Consistent marginals for the Ising chain with a Dzyaloshinskii–Moriya term

Each site n ∈ ℤ has a spin ½, with Pauli matrices Xₙ, Yₙ, Zₙ, and

H = Σₙ [−XₙXₙ₊₁ + 0.5 ZₙXₙ₊₁ − 0.5 XₙZₙ₊₁ − Zₙ].

Bound the ground-state energy per site, e, by requiring a cluster's density matrix to look translation invariant.

Gaps and percentages come from the printed, rounded numbers.

On sites 1, 2, sharing each term equally among its copies gives

K = −X₁X₂ + (1/2) Z₁X₂ − (1/2) (X₁Z₂ + Z₁ + Z₂),

whose translates add up to H. The lowest of the 4 levels of K is −√3 ≈ −1.7321. So e ≥ −1.733 (bounds are verified and rounded outwards). Averaged over translations, the true state has the same reduced density matrix (marginal) on sites 1 and on 2, and minimizing ⟨K⟩ under that condition raises the bound to −1.415. To see what matters, each row below requires one more operator to have the same mean on all its copies in the cluster. Each was picked for its gain and simplicity, from up to 13 tried at that step.

operator | copies' means in the previous optimal density matrix | e ≥ | part of the full gain so far
Xₙ | 0.21, −0.21 | −1.415 | 100%

The multipliers of these conditions add terms that cancel between translates. Rounded, they give the certificate

K′ = −X₁X₂ + 0.5 Z₁X₂ − 0.5 X₁Z₂ − 0.5 Z₁ − 0.5 Z₂ + 1.2 X₁ − 1.2 X₂.

On ↑↑, ↑↓, ↓↑, ↓↓ the matrix is [[−1, −0.7, 0.7, −1], [−0.7, 0, −1, 1.7], [0.7, −1, 0, −1.7], [−1, 1.7, −1.7, 1]]. The lowest of the 4 levels of K′ is (6 − 3√19)/5 ≈ −1.4153. So e ≥ −1.416. The last row's −1.415 uses the multipliers before rounding, in a separate certificate.

On sites 1, 2, 3, equal shares give −1.555, and equal marginals on 1, 2 and on 2, 3 give −1.334.

operator | copies' means in the previous optimal density matrix | e ≥ | part of the full gain so far
Xₙ | 0.39, 0.00, −0.39 | −1.359 | 89%
Zₙ | 0.73, 0.61, 0.73 | −1.334 | 100%

Rounded, the multipliers of these conditions give

K″ = −0.5 X₁X₂ − 0.5 X₂X₃ + 0.25 Z₁X₂ + 0.25 Z₂X₃ − 0.25 X₁Z₂ − 0.25 X₂Z₃ − 0.25 Z₁ − 0.5 Z₂ − 0.25 Z₃ + 0.5 X₁ − 0.5 X₃.

The lowest of the 8 levels of K″ is −1.3416. The lowest is a root of 16λ⁴ + 16λ³ − 28λ² − 24λ + 5. So e ≥ −1.342. The last row's −1.334 uses the multipliers before rounding, in a separate certificate.

Matrix-product states of bond dimension χ give e ≤ −1.272 (χ = 2) and −1.273 (χ = 4 to 32). The best product state found has −1.2500, so the correlation energy is about 0.0230. The table's three lower bounds impose no condition, equal means for the terms of H, and equal marginals. The gap from the third to −1.273 is given relative to the correlation energy.

cluster | states | no condition | terms of H | marginals | gap | time
1, 2 | 4 | −1.733 | −1.733 | −1.415 | 617% | 0.4 s
1, 2, 3 | 8 | −1.555 | −1.549 | −1.334 | 265% | 0.02 s
1…4 | 16 | −1.492 | −1.472 | −1.307 | 148% | 0.02 s
1…5 | 32 | −1.455 | −1.421 | −1.295 | 96% | 0.04 s
1…6 | 64 | −1.430 | −1.389 | −1.288 | 65% | 0.2 s
1…7 | 128 | −1.411 | −1.365 | −1.285 | 52% | 2 s

Hence −1.285 ≤ e ≤ −1.273. The lower bound comes from the marginals on sites 1…7, by a separate certificate that is not printed. On sites 1…7, operators outside H close 87% of the gap left at −1.365.

uncertified mean (a selection) | optimum on 2 spins | on 7 | trial state
XₙXₙ₊₁ | 0.707 | 0.642 | 0.634
ZₙXₙ₊₁ | −0.354 | −0.00003 | −0.003
XₙZₙ₊₁ | 0.354 | 0.00003 | −0.003
Zₙ | 0.354 | 0.642 | 0.639

The optimum has entropy 0.38 bits on sites 1, 2 but 0.91 on 1, a drop that no translation-invariant state can have. On 1…7 the drop is 0.68 bits.

With coefficient g on O = Zₙ, equal marginals within sites 1…6 and freshly optimized trial states with χ ≤ 16 give:

g | e ≥ | e ≤ | product state | gap | ⟨O⟩ at the optimum | in the trial state
−0.25 | −1.015697 | −1.015687 | −1.015625 | 16% | 0.126 | 0.126
−0.5 | −1.06412 | −1.06354 | −1.06250 | 56% | 0.265 | 0.259
−1 | −1.288 | −1.273 | −1.2500 | 65% | 0.644 | 0.639
−1.5 | −1.6762 | −1.6719 | −1.5625 | 3.9% | 0.865 | 0.877
−2 | −2.1283 | −2.1271 | −2.0000 | 0.94% | 0.932 | 0.934